Completing the square for a quadratic-plus-quartic potential on the line

(a) A particle on the line has H = −d²/dx² + V with V = 4x⁴ + x² (ħ²/2m = 1). E₀ is its lowest energy. Bound E₀ from below by factorizing H, and from above by a trial state.
(b) As in (a), with V = 4x⁴ + 2x².

Bounds are rounded outwards (lower ones down, upper ones up). Gaps, and the percentages by which bounds miss, come from the rounded numbers as printed.

(a) The ground state has no node, so work among even states. By symmetry all formulas are written for x > 0.

For real W(x), integrating ‖ψ′ + Wψ‖² by parts gives H = A†A + U, with A = d/dx + W and U = V + W′ − W² (W(0) = 0 leaves no boundary term). As A†A ≥ 0, E₀ ≥ inf U, and a number lies under U if the difference can be written with no negative term.

With W = ax, U = 4x⁴ + (1 − a²)x² + a, and inf U is largest near a = 1.80. For W = 2x,
  W′ = 2 and W² = 4x²
  U = 4x⁴ − 3x² + 2
  U − 23/16 = 4x⁴ − 3x² + 9/16 = 4(x² − 3/8)² ≥ 0
so E₀ ≥ 23/16 = 1.4375.

With W = bx² + ax, U = (4 − b²)x⁴ − 2abx³ + (1 − a²)x² + 2bx + a, and inf U is largest near a = 1.74 and b = 0.627. For W = 7x²/12 + 7x/4,
  W′ = 7x/6 + 7/4 and W² = 49x⁴/144 + 49x³/24 + 49x²/16
  U = 527x⁴/144 − 49x³/24 − 33x²/16 + 7x/6 + 7/4
  U − 1117/648 = (x − 2/3)²(527x²/144 + 613x/216 + 61/1296) + (31/648)(x − 1/3)² ≥ 0
so E₀ ≥ 1117/648 > 1.7237.

Upper bound. The mean energy of any trial state is at least E₀. The state ψ = e^(−ax²/2) has ⟨xⁿ⁺²⟩/⟨xⁿ⟩ = (n + 1)/(2a), and kinetic energy a/2. So ⟨H⟩ = a/2 + 3/a² + 1/(2a), which has a minimum near a = 2.43, and a = 5/2 gives E₀ ≤ 5/4 + 12/25 + 1/5 = 193/100 = 1.93.

A more flexible state does better. Take ψ = (1 + x²)φ with φ = e^(−15x²/8), so that ψ′/φ = −15x³/4 − 7x/4. Averaging over the normalized φ², ⟨xⁿ⁺²⟩/⟨xⁿ⟩ = 2(n + 1)/15, so ⟨x²⟩ = 2/15, ⟨x⁴⟩ = 4/75, ⟨x⁶⟩ = 8/225 and ⟨x⁸⟩ = 112/3375. Then
  norm = ⟨x⁴ + 2x² + 1⟩ = 4/75 + 4/15 + 1 = 33/25
  kinetic = ⟨225x⁶/16 + 105x⁴/8 + 49x²/16⟩ = 1/2 + 7/10 + 49/120 = 193/120
  potential = ⟨4x⁸ + 9x⁶ + 6x⁴ + x²⟩ = 448/3375 + 8/25 + 8/25 + 2/15 = 3058/3375
and E₀ ≤ (193/120 + 3058/3375)/(33/25) = 67889/35640 < 1.9049.

So 1.7237 ≤ E₀ ≤ 1.9049, a gap of 9.5% of the zero-point energy. Numerically (uncertified) E₀ ≈ 1.90314. On the same scale the lower bounds 1.4375 and 1.7237 miss it by 24% and 9.4%, and the upper bounds 1.9300 and 1.9049 by 1.4% and 0.092%. In the numerical state, and for the last W, ⟨A†A⟩ makes up 7% of E₀ − 1117/648 and ⟨U − 1117/648⟩ the other 93%.

(b) With W = ax, U = 4x⁴ + (2 − a²)x² + a, and inf U is largest near a = 2.00. For W = 2x,
  W′ = 2 and W² = 4x²
  U = 4x⁴ − 2x² + 2
  U − 7/4 = 4x⁴ − 2x² + 1/4 = 4(x² − 1/4)² ≥ 0
so E₀ ≥ 7/4 = 1.75.

With W = bx² + ax, U = (4 − b²)x⁴ − 2abx³ + (2 − a²)x² + 2bx + a, and inf U is largest near a = 1.96 and b = 0.563. For W = 14x²/25 + 49x/25,
  W′ = 28x/25 + 49/25 and W² = 196x⁴/625 + 1372x³/625 + 2401x²/625
  U = 2304x⁴/625 − 1372x³/625 − 1151x²/625 + 28x/25 + 49/25
  U − 49/25 = x(x − 2/3)²(2304x/625 + 423/200) + (121/200)x(x − 6/11)² ≥ 0
so E₀ ≥ 49/25 = 1.96.

Upper bound. The state ψ = e^(−ax²/2) has ⟨xⁿ⁺²⟩/⟨xⁿ⟩ = (n + 1)/(2a), and kinetic energy a/2. So ⟨H⟩ = a/2 + 3/a² + 1/a, which has a minimum near a = 2.58, and a = 5/2 gives E₀ ≤ 5/4 + 12/25 + 2/5 = 213/100 = 2.13.

A more flexible state does better. Take ψ = (1 + 5x²/6)φ with φ = e^(−15x²/8), so that ψ′/φ = −25x³/8 − 25x/12. Averaging over the normalized φ², ⟨xⁿ⁺²⟩/⟨xⁿ⟩ = 2(n + 1)/15, so ⟨x²⟩ = 2/15, ⟨x⁴⟩ = 4/75, ⟨x⁶⟩ = 8/225 and ⟨x⁸⟩ = 112/3375. Then
  norm = ⟨25x⁴/36 + 5x²/3 + 1⟩ = 1/27 + 2/9 + 1 = 34/27
  kinetic = ⟨625x⁶/64 + 625x⁴/48 + 625x²/144⟩ = 25/72 + 25/36 + 125/216 = 175/108
  potential = ⟨25x⁸/9 + 145x⁶/18 + 22x⁴/3 + 2x²⟩ = 112/1215 + 116/405 + 88/225 + 4/15 = 6296/6075
and E₀ ≤ (175/108 + 6296/6075)/(34/27) = 64559/30600 < 2.1098.

So 1.9600 ≤ E₀ ≤ 2.1098, a gap of 7.1% of the zero-point energy. Numerically (uncertified) E₀ ≈ 2.10849. On the same scale the lower bounds 1.7500 and 1.9600 miss it by 17% and 7.0%, and the upper bounds 2.1300 and 2.1098 by 1.0% and 0.062%. In the numerical state, and for the last W, ⟨A†A⟩ makes up 6% of E₀ − 49/25 and ⟨U − 49/25⟩ the other 94%.